Temple and Schur bounds for Ni₃Cu₂ as a strip of 3 edge-sharing triangles

Sites 1, 5 are Cu²⁺ (s = 1/2); sites 2, 3, 4 are Ni²⁺ (s = 1). H = Σ J Sᵢ·Sⱼ over 7 bonds (model values, cm⁻¹):
J = 80 on 1–2
J = 60 on 1–3, 3–5, 4–5
J = 16 on 3–4
J = 12 on 2–3
J = −8 on 2–4
Bound E(S), the lowest energy of total spin S, and find the ground state's spin.

Bounds are rounded outwards (lower ones down, upper ones up), and the squared elements w and the terms of Schur's sum are rounded up. Errors and differences come from the printed numbers.

With S(…) summing spins, H is H₀ = 80 S₁·S₂ + 16 S₃·S₄ + 60 S(3,4)·S₅ plus V = 60 S₁·S₃ + 12 S₂·S₃ − 8 S₂·S₄. If S(1,2), S(3,4) and S(3,4,5) have spins a, b and c, H₀ has Kambe's levels ε = 40 a(a+1) − 22 b(b+1) + 30 c(c+1) − 164.5. Piece by piece,
  12 S₃·S(1,2) ≥ −12×1×(3/2 + 1) = −30
  48 S₁·S₃ ≥ −48×(1/2)×(1 + 1) = −48
  −8 S₂·S₄ ≥ −8×1×1 = −8
Pairs in several pieces get their full J: 48 + 12 = 60 on 1–3. So V ≥ −30 − 48 − 8 = −86.

By Weyl, a sector's nth level is at least its nth ε − 86; ρ is this bound for n = 2. Its first Kambe state has ⟨H⟩ = η ≥ E, where each bond of V adds J × projection factors × the dot product of the groups it joins. V's squared elements w to other states follow from 6j symbols, and only nonzero ones are listed. Temple gives E ≥ η − Σw/(ρ − η) if η < ρ. The Schur complement gives E ≥ L if L < ρ and Σ w/(ε − 86 − L) ≤ η − L.

S = 2, 8 multiplets: (a, b, c) = (1/2, 2, 3/2) at ε = −154, (1/2, 1, 3/2) at −66, (3/2, 1, 1/2) at −36, (3/2, 2, 3/2) at −34, …
  η = −154 + 60×(−1/3)×(3/5)×(3/4) + 12×(4/3)×(3/5)×(3/4) − 8×(4/3)×(3/5)×(3/4) = −160.6, and ρ = −152.
  To (1/2, 1, 3/2) at −66: w = (60 − 4×12 − 4×8)²×1/720 < 0.5556
  To (3/2, 1, 1/2) at −36: w = (60 − 12 − 8)²×5/36 < 222.3
  To (3/2, 2, 3/2) at −34: w = (60 − 12 + 8)²×9/25 < 1129
  To (1/2, 2, 5/2) at −4: w = (60 − 4×12 + 4×8)²×1/150 < 12.91
  To (3/2, 1, 3/2) at 54: w = (60 − 12 − 8)²×1/45 < 35.56
  To (3/2, 2, 5/2) at 116: w = (60 − 12 + 8)²×7/300 < 73.18
  Temple: E ≥ −160.6 − 1473.5056/8.6 ≥ −332.0, worse than Weyl's −240.
  Schur: L = −183 works, as 0.5556/31 + 222.3/61 + 1129/63 + 12.91/93 + 35.56/151 + 73.18/213 ≤ 0.02 + 3.65 + 17.93 + 0.14 + 0.24 + 0.35 = 22.33 ≤ 22.4.

S = 1, 9 multiplets: (a, b, c) = (1/2, 1, 1/2) at ε = −156, (1/2, 2, 3/2) at −154, (1/2, 0, 1/2) at −112, (1/2, 1, 3/2) at −66, …
  η = −156 + 60×(−1/3)×(2/3)×(1/4) + 12×(4/3)×(2/3)×(1/4) − 8×(4/3)×(2/3)×(1/4) = −1426/9, between −158.45 and −158.44, and ρ = −240.
  To (1/2, 2, 3/2) at −154: w = (60 − 4×12 − 4×8)²×5/162 < 12.35
  To (1/2, 0, 1/2) at −112: w = (60 − 4×12 − 4×8)²×1/162 < 2.47
  To (1/2, 1, 3/2) at −66: w = (60 − 4×12 + 4×8)²×1/162 < 11.96
  To (3/2, 1, 1/2) at −36: w = (60 − 12 + 8)²×8/81 < 309.8
  To (3/2, 2, 3/2) at −34: w = (60 − 12 − 8)²×25/162 < 247
  To (3/2, 0, 1/2) at 8: w = (60 − 12 − 8)²×16/81 < 316.1
  To (3/2, 1, 3/2) at 54: w = (60 − 12 + 8)²×5/162 < 96.8
  Temple fails, as η ≥ ρ.
  Schur: L = −240.2 works, as 12.35/0.2 + 2.47/42.2 + 11.96/88.2 + 309.8/118.2 + 247/120.2 + 316.1/162.2 + 96.8/208.2 ≤ 61.75 + 0.06 + 0.14 + 2.63 + 2.06 + 1.95 + 0.47 = 69.06 ≤ 81.75.

S = 0, 4 multiplets: (a, b, c) = (1/2, 1, 1/2) at ε = −156, (1/2, 0, 1/2) at −112, (3/2, 2, 3/2) at −34, (3/2, 1, 3/2) at 54.
  η = −156 + 60×(−1/3)×(2/3)×(−3/4) + 12×(4/3)×(2/3)×(−3/4) − 8×(4/3)×(2/3)×(−3/4) = −446/3, between −148.67 and −148.66, and ρ = −198.
  To (1/2, 0, 1/2) at −112: w = (60 − 4×12 − 4×8)²×1/18 < 22.23
  To (3/2, 2, 3/2) at −34: w = (60 − 12 − 8)²×5/18 < 444.5
  To (3/2, 1, 3/2) at 54: w = (60 − 12 + 8)²×1/18 < 174.3
  Temple fails, as η ≥ ρ.
  Schur: L = −198.6 works, as 22.23/0.6 + 444.5/78.6 + 174.3/166.6 ≤ 37.05 + 5.66 + 1.05 = 43.76 ≤ 49.93.

Diagonalization certifies −174.016 ≤ E(2) ≤ −174.015. Errors from that upper end, relative to η − E ≈ −160.6 + 174.015 = 13.415, with Schur and Ritz keeping the lowest Kambe states exactly:
  Weyl: ≥ −240 (492%)
  Temple: ≥ −332.0 (1178%)
  1 state: ≥ −183 (67%), ≤ −160.6 (100%)
  2 states: ≥ −183.0 (67%), ≤ −160.6 (100%)
  3 states: ≥ −186.5 (93%), ≤ −162.2 (88%)
  5 states: ≥ −174.20 (1.4%), ≤ −173.71 (2.3%)
  7 states: ≥ −174.059 (0.33%), ≤ −173.86 (1.2%)
Schur's bound holds at every size, but need not rise with it.

For other spins Weyl gives E(3) ≥ −120 from (3/2, 2, 3/2), E(4) ≥ 30 from (3/2, 2, 5/2). That leaves S = 0, 1 and 2 open. With every sector diagonalized, E(2) ≤ −174.015 and any other spin has E ≥ −167.14, so 2 is lowest, by at least 6.875 cm⁻¹.